Frustration among twelve commuting Pauli strings on five qubits

Each site has a spin ½ with Pauli matrices X, Y, Z, and a string is a product of these. Using the relations among its commuting terms, find the lowest eigenvalue E₀ of
  (a) H = −4X₁Z₂Y₃ − 4Y₁Y₂Y₄ + 3Z₁X₂Z₅ − 5Z₁X₃X₄ + 2Y₁Z₃X₅ + 2X₁Z₄Y₅ − 2Y₂X₃Y₅ − 5Y₃Y₄Z₅ − 4Z₁X₂Y₃Y₄ − 5Y₁Z₂Z₃X₄ − 3X₁X₂Z₃Y₅ + 5Z₁Z₃Z₄Z₅
  (b) H = 3Z₁Y₂Y₄ − 3Y₁Z₄X₅ − Y₂X₃X₅ + 2X₂X₄Z₅ − 3Y₃Y₄Y₅ + 2X₁X₂X₃Z₅ − Z₁Z₂Z₄Z₅ − 2X₁Z₃Z₄Y₅ − Z₁X₃Y₄X₅ + Y₁Y₃X₄Z₅ − 2X₂Y₃Z₄X₅ + 3Z₁Z₂Y₃X₄X₅
  (c) H = −X₁Y₂X₄ + Z₁Z₂Z₅ − X₁Z₃X₅ + Y₁Z₄Y₅ − Z₂Z₃Z₄ − Y₂X₃Y₅ − X₂Y₄X₅ + Y₃X₄Z₅ + Y₁Y₂X₃Z₄ + X₁Y₂Y₃Z₅ + Y₁Y₃Y₄X₅ + X₂Y₃Z₄Y₅
  (d) H = −Y₁X₂Y₃ − Z₁Z₂Z₅ − Z₁X₃X₄ − Z₂Z₃Z₄ − Y₂X₃Y₅ − Y₃Y₄Z₅ − Z₁Z₂Y₃Y₄ − Y₁Z₂Z₃Y₅ − X₁Y₂Y₃Z₅ − Z₁Z₃Z₄Z₅ − X₁X₃Y₄Y₅ − Y₂Z₃Y₄X₅

(a) Give each string the sign that H favours: g₁ = X₁Z₂Y₃, g₂ = Y₁Y₂Y₄, g₃ = −Z₁X₂Z₅, g₄ = Z₁X₃X₄, g₅ = −Y₁Z₃X₅, g₆ = −X₁Z₄Y₅, g₇ = Y₂X₃Y₅, g₈ = Y₃Y₄Z₅, g₉ = Z₁X₂Y₃Y₄, g₁₀ = Y₁Z₂Z₃X₄, g₁₁ = X₁X₂Z₃Y₅, g₁₂ = −Z₁Z₃Z₄Z₅. With the projectors uₖ = (1 − gₖ)/2,
  H = −44 + 8u₁ + 8u₂ + 6u₃ + 10u₄ + 4u₅ + 4u₆ + 4u₇ + 10u₈ + 8u₉ + 10u₁₀ + 6u₁₁ + 10u₁₂.

Where a product is −1, at least one factor is −1. Among the frustrated products are
  g₁g₄g₁₀ = (−Y₁Z₂Z₃X₄)(Y₁Z₂Z₃X₄) = −1, so u₁ + u₄ + u₁₀ ≥ 1
  g₃g₈g₉ = (−Z₁X₂Y₃Y₄)(Z₁X₂Y₃Y₄) = −1, so u₃ + u₈ + u₉ ≥ 1
  g₅g₆g₁₂ = (Z₁Z₃Z₄Z₅)(−Z₁Z₃Z₄Z₅) = −1, so u₅ + u₆ + u₁₂ ≥ 1
  g₂g₇g₉g₁₁ = (Y₁X₃Y₄Y₅)(Z₁X₂Y₃Y₄)(X₁X₂Z₃Y₅) = (−X₁X₂Z₃Y₅)(X₁X₂Z₃Y₅) = −1, so u₂ + u₇ + u₉ + u₁₁ ≥ 1
With weights 8, 6, 4 and 2 they add up to 8u₁ + 2u₂ + 6u₃ + 8u₄ + 4u₅ + 4u₆ + 2u₇ + 6u₈ + 8u₉ + 8u₁₀ + 2u₁₁ + 4u₁₂ ≥ 20. No coefficient exceeds H's, so E₀ ≥ −44 + 20 = −24.

The strings g₁, g₂, g₃, g₄ and g₅ are independent, so some state has g₁ = −1, g₂ = g₃ = g₄ = g₅ = 1. In it
  g₆ = g₁g₂g₃g₄g₅ = −1
  g₇ = −g₁g₃g₅ = 1
  g₈ = −g₁g₂g₃ = 1
  g₉ = g₁g₂ = −1
  g₁₀ = −g₁g₄ = 1
  g₁₁ = g₃g₅ = 1
  g₁₂ = −g₁g₂g₃g₄ = 1
It pays for g₁, g₆ and g₉, and has energy −44 + 8 + 4 + 8 = −24. The bounds meet, so E₀ = −24.

(b) Let g₁ = −Z₁Y₂Y₄, g₂ = Y₁Z₄X₅, g₃ = Y₂X₃X₅, g₄ = −X₂X₄Z₅, g₅ = Y₃Y₄Y₅, g₆ = −X₁X₂X₃Z₅, g₇ = Z₁Z₂Z₄Z₅, g₈ = X₁Z₃Z₄Y₅, g₉ = Z₁X₃Y₄X₅, g₁₀ = −Y₁Y₃X₄Z₅, g₁₁ = X₂Y₃Z₄X₅, g₁₂ = −Z₁Z₂Y₃X₄X₅. Then
  H = −24 + 6u₁ + 6u₂ + 2u₃ + 4u₄ + 6u₅ + 4u₆ + 2u₇ + 4u₈ + 2u₉ + 2u₁₀ + 4u₁₁ + 6u₁₂.

Among the frustrated products are
  g₁g₃g₉ = (−Z₁X₃Y₄X₅)(Z₁X₃Y₄X₅) = −1, so u₁ + u₃ + u₉ ≥ 1
  g₁g₄g₇ = (−Z₁Z₂Z₄Z₅)(Z₁Z₂Z₄Z₅) = −1, so u₁ + u₄ + u₇ ≥ 1
  g₂g₅g₁₀ = (Y₁Y₃X₄Z₅)(−Y₁Y₃X₄Z₅) = −1, so u₂ + u₅ + u₁₀ ≥ 1
  g₄g₅g₁₁ = (−X₂Y₃Z₄X₅)(X₂Y₃Z₄X₅) = −1, so u₄ + u₅ + u₁₁ ≥ 1
With weights 2, 2, 2 and 2 they add up to 4u₁ + 2u₂ + 2u₃ + 4u₄ + 4u₅ + 2u₇ + 2u₉ + 2u₁₀ + 2u₁₁ ≥ 8, so E₀ ≥ −24 + 8 = −16.

The strings g₁, g₂, g₃, g₄ and g₅ are independent, so some state has g₁ = g₂ = g₃ = g₅ = 1, g₄ = −1. In it
  g₆ = −g₁g₂g₃g₄ = 1
  g₇ = −g₁g₄ = 1
  g₈ = g₁g₂g₃g₅ = 1
  g₉ = −g₁g₃ = −1
  g₁₀ = −g₂g₅ = −1
  g₁₁ = −g₄g₅ = 1
  g₁₂ = −g₁g₄g₅ = 1
It pays for g₄, g₉ and g₁₀, and has energy −24 + 4 + 2 + 2 = −16. The bounds meet, so E₀ = −16.

(c) Let g₁ = X₁Y₂X₄, g₂ = −Z₁Z₂Z₅, g₃ = X₁Z₃X₅, g₄ = −Y₁Z₄Y₅, g₅ = Z₂Z₃Z₄, g₆ = Y₂X₃Y₅, g₇ = X₂Y₄X₅, g₈ = −Y₃X₄Z₅, g₉ = −Y₁Y₂X₃Z₄, g₁₀ = −X₁Y₂Y₃Z₅, g₁₁ = −Y₁Y₃Y₄X₅, g₁₂ = −X₂Y₃Z₄Y₅. Then
  H = −12 + 2u₁ + 2u₂ + 2u₃ + 2u₄ + 2u₅ + 2u₆ + 2u₇ + 2u₈ + 2u₉ + 2u₁₀ + 2u₁₁ + 2u₁₂.

Among the frustrated products are
  g₅g₆g₁₂ = (X₂Y₃Z₄Y₅)(−X₂Y₃Z₄Y₅) = −1, so u₅ + u₆ + u₁₂ ≥ 1
  g₂g₇g₁₀g₁₁ = (Z₁Y₂Y₄Y₅)(−X₁Y₂Y₃Z₅)(−Y₁Y₃Y₄X₅) = (Y₁Y₃Y₄X₅)(−Y₁Y₃Y₄X₅) = −1, so u₂ + u₇ + u₁₀ + u₁₁ ≥ 1
With weights 2 and 2 they add up to 2u₂ + 2u₅ + 2u₆ + 2u₇ + 2u₁₀ + 2u₁₁ + 2u₁₂ ≥ 4, so E₀ ≥ −12 + 4 = −8.

The strings g₁, g₂, g₃, g₄ and g₆ are independent, so some state has g₁ = g₂ = g₃ = g₄ = g₆ = 1. In it
  g₅ = −g₂g₃g₄ = −1
  g₇ = −g₁g₂g₄ = −1
  g₈ = g₁g₃g₆ = 1
  g₉ = g₄g₆ = 1
  g₁₀ = g₃g₆ = 1
  g₁₁ = g₁g₃g₄g₆ = 1
  g₁₂ = g₂g₃g₄g₆ = 1
It pays for g₅ and g₇, and has energy −12 + 2 + 2 = −8. The bounds meet, so E₀ = −8.

(d) Let g₁ = Y₁X₂Y₃, g₂ = Z₁Z₂Z₅, g₃ = Z₁X₃X₄, g₄ = Z₂Z₃Z₄, g₅ = Y₂X₃Y₅, g₆ = Y₃Y₄Z₅, g₇ = Z₁Z₂Y₃Y₄, g₈ = Y₁Z₂Z₃Y₅, g₉ = X₁Y₂Y₃Z₅, g₁₀ = Z₁Z₃Z₄Z₅, g₁₁ = X₁X₃Y₄Y₅, g₁₂ = Y₂Z₃Y₄X₅. Then
  H = −12 + 2u₁ + 2u₂ + 2u₃ + 2u₄ + 2u₅ + 2u₆ + 2u₇ + 2u₈ + 2u₉ + 2u₁₀ + 2u₁₁ + 2u₁₂.

Among the frustrated products are
  g₃g₆g₁₀ = (−Z₁Z₃Z₄Z₅)(Z₁Z₃Z₄Z₅) = −1, so u₃ + u₆ + u₁₀ ≥ 1
  g₉g₁₁g₁₂ = (−Y₂Z₃Y₄X₅)(Y₂Z₃Y₄X₅) = −1, so u₉ + u₁₁ + u₁₂ ≥ 1
With weights 2 and 2 they add up to 2u₃ + 2u₆ + 2u₉ + 2u₁₀ + 2u₁₁ + 2u₁₂ ≥ 4, so E₀ ≥ −12 + 4 = −8.

The strings g₁, g₂, g₃, g₄ and g₅ are independent, so some state has g₁ = g₂ = g₄ = g₅ = 1, g₃ = −1. In it
  g₆ = −g₂g₃g₄ = 1
  g₇ = −g₃g₄ = 1
  g₈ = g₁g₅ = 1
  g₉ = g₁g₂ = 1
  g₁₀ = g₂g₄ = 1
  g₁₁ = −g₁g₃g₄g₅ = 1
  g₁₂ = g₂g₃g₄g₅ = −1
It pays for g₃ and g₁₂, and has energy −12 + 2 + 2 = −8. The bounds meet, so E₀ = −8.